How much do the electrons of Yb⁴⁶⁺ repel?

Yb⁴⁶⁺ (chromium-like ytterbium) has 24 electrons and a fixed nucleus, with H = Σᵢ(−½∇ᵢ² − 70/rᵢ) + W (continuum, nonrelativistic, atomic units), where W sums 1/rᵢⱼ over 276 pairs. Bound ⟨W⟩ and ⟨Σ1/rᵢ⟩ in an exact ground state, of energy E.

Bounds are rounded outwards (lower ones down, upper ones up). The gap and percentages come from the printed numbers.

The Hartree–Fock determinant [Ar] 3d⁶ ⁵D gives E ≤ −11715. So for any number t, a lower bound L on H + tW gives, in the ground state, t⟨W⟩ ≥ L − E ≥ L + 11715. Smearing the 24 electrons to Gaussians of width s lowers their repulsion, and their difference from a screening charge (charges q shaped like exp(−r²/a²)) has a positive Coulomb energy. Dropping that square gives Onsager's inequality W ≥ Σᵢu(rᵢ) − D, with u(r) = maxₛ[Σq erf(r/√(a² + s²))/r − 1/(√(2π)s)] and D = ΣΣqq′/√(π(a² + a′²)). That leaves independent electrons, whose lowest levels we add up. At t = 0, (q, a) = (1.9, 0.022), (6.8, 0.066), (15.1, 0.18) gives D ≤ 1842.73 (the unrounded sum of self-energies near 65.5, 280, 505 and cross terms near 210, 179, 604). At a few radii, with one term for each Gaussian and the smeared electron's self-energy last, adding the terms as rounded:

r | best s | u(r) | screened charge 70 − ru
0.01 | 0.015 | 77 + 113 + 94 − 27 = 257 | 67.4
0.02 | 0.017 | 66 + 109 + 94 − 23 = 246 | 65.1
0.05 | 0.026 | 36.6 + 92.6 + 91.4 − 15.3 = 205.3 | 59.7
0.1 | 0.042 | 18.9 + 63.2 + 83.9 − 9.5 = 156.5 | 54.4
0.2 | 0.075 | 9.5 + 33.8 + 64.4 − 5.3 = 102.4 | 49.5
0.5 | 0.22 | 3.79 + 13.57 + 29.81 − 1.81 = 45.36 | 47.3

Lower bounds on the filled levels of −½∇² − 70/r + u are 1s² −2207.48, 2s² −441.68, 2p⁶ −428.76, 3s² −164.24, 3p⁶ −158.54, 3d⁶ −148.22, so E ≥ −10039.92 − 1842.73 ≥ −11883. That gap, 168 or 1.4% of the upper bound's size, gets divided by t, so t can't be small, while a large t distorts the atom.

The ground state's kinetic energy is |E| (virial theorem), so rescaling it gives the sharper 2|E| − t⟨W⟩ ≤ 2√(|E||L|). As |E| − √(|E||L|) grows with |E| here, 11715 may stand for |E|. The table shows both versions.

t | L | ⟨W⟩, plain | ⟨W⟩, rescaled
−1 | −13612 | ≤ 1897 | ≤ 1826
−0.95 | −13520 | ≤ 1900 | ≤ 1832
−0.7 | −13070 | ≤ 1936 | ≤ 1883
−0.5 | −12719 | ≤ 2008 | ≤ 1967
−0.2 | −12211 | ≤ 2480 | ≤ 2455
0.2 | −11565 | ≥ 750 | ≥ 752
0.5 | −11105 | ≥ 1220 | ≥ 1236
0.7 | −10810 | ≥ 1292 | ≥ 1318
1 | −10386 | ≥ 1329 | ≥ 1368
1.5 | −9733 | ≥ 1321 | ≥ 1382
2 | −9154 | ≥ 1280 | ≥ 1359

At t = −1, the repulsion is gone, and L = −70²(2/2 + 8/8 + 14/18). Hence ⟨W⟩ ≤ 2(11715 − √(11715 × 13612))/(−1) ≤ 1826.

At t = 1.5, with u and D multiplied by 2.5, (q, a) = (2.2, 0.024), (7.1, 0.077), (14.4, 0.26) gives 2.5D ≤ 3601.73 (the unrounded sum of self-energies near 201, 653, 795 and cross terms near 546, 342, 1064) and, per electron, the lower bounds 1s² −1928.74, 2s² −250.00, 2p⁶ −223.99, 3s² −44.47, 3p⁶ −35.90, 3d⁶ −20.77, so H + tW ≥ −6130.38 − 3601.73 ≥ −9733. Hence ⟨W⟩ ≥ 2(11715 − √(11715 × 9733))/1.5 ≥ 1382.

So 1382 ≤ ⟨W⟩ ≤ 1826, around the determinant's 1762. The width is 25% of that value and 2.6 times the energy gap, and rescaling removed 22% of the plain interval. The virial theorem also gives 70⟨Σ1/rᵢ⟩ = ⟨W⟩ + 2|E|, so ⟨Σ1/rᵢ⟩ is between (1382 + 23430)/70 ≥ 354.4 and (1826 + 23766)/70 ≤ 365.6. The determinant has 2 × 69.47 + 2 × 16.35 + 6 × 16.34 + 2 × 6.54 + 6 × 6.47 + 6 × 6.39 ≈ 359.9, subshell by subshell. The ratio of repulsion to nuclear attraction, ⟨W⟩/(⟨W⟩ + 2|E|), lies between 0.054 and 0.073.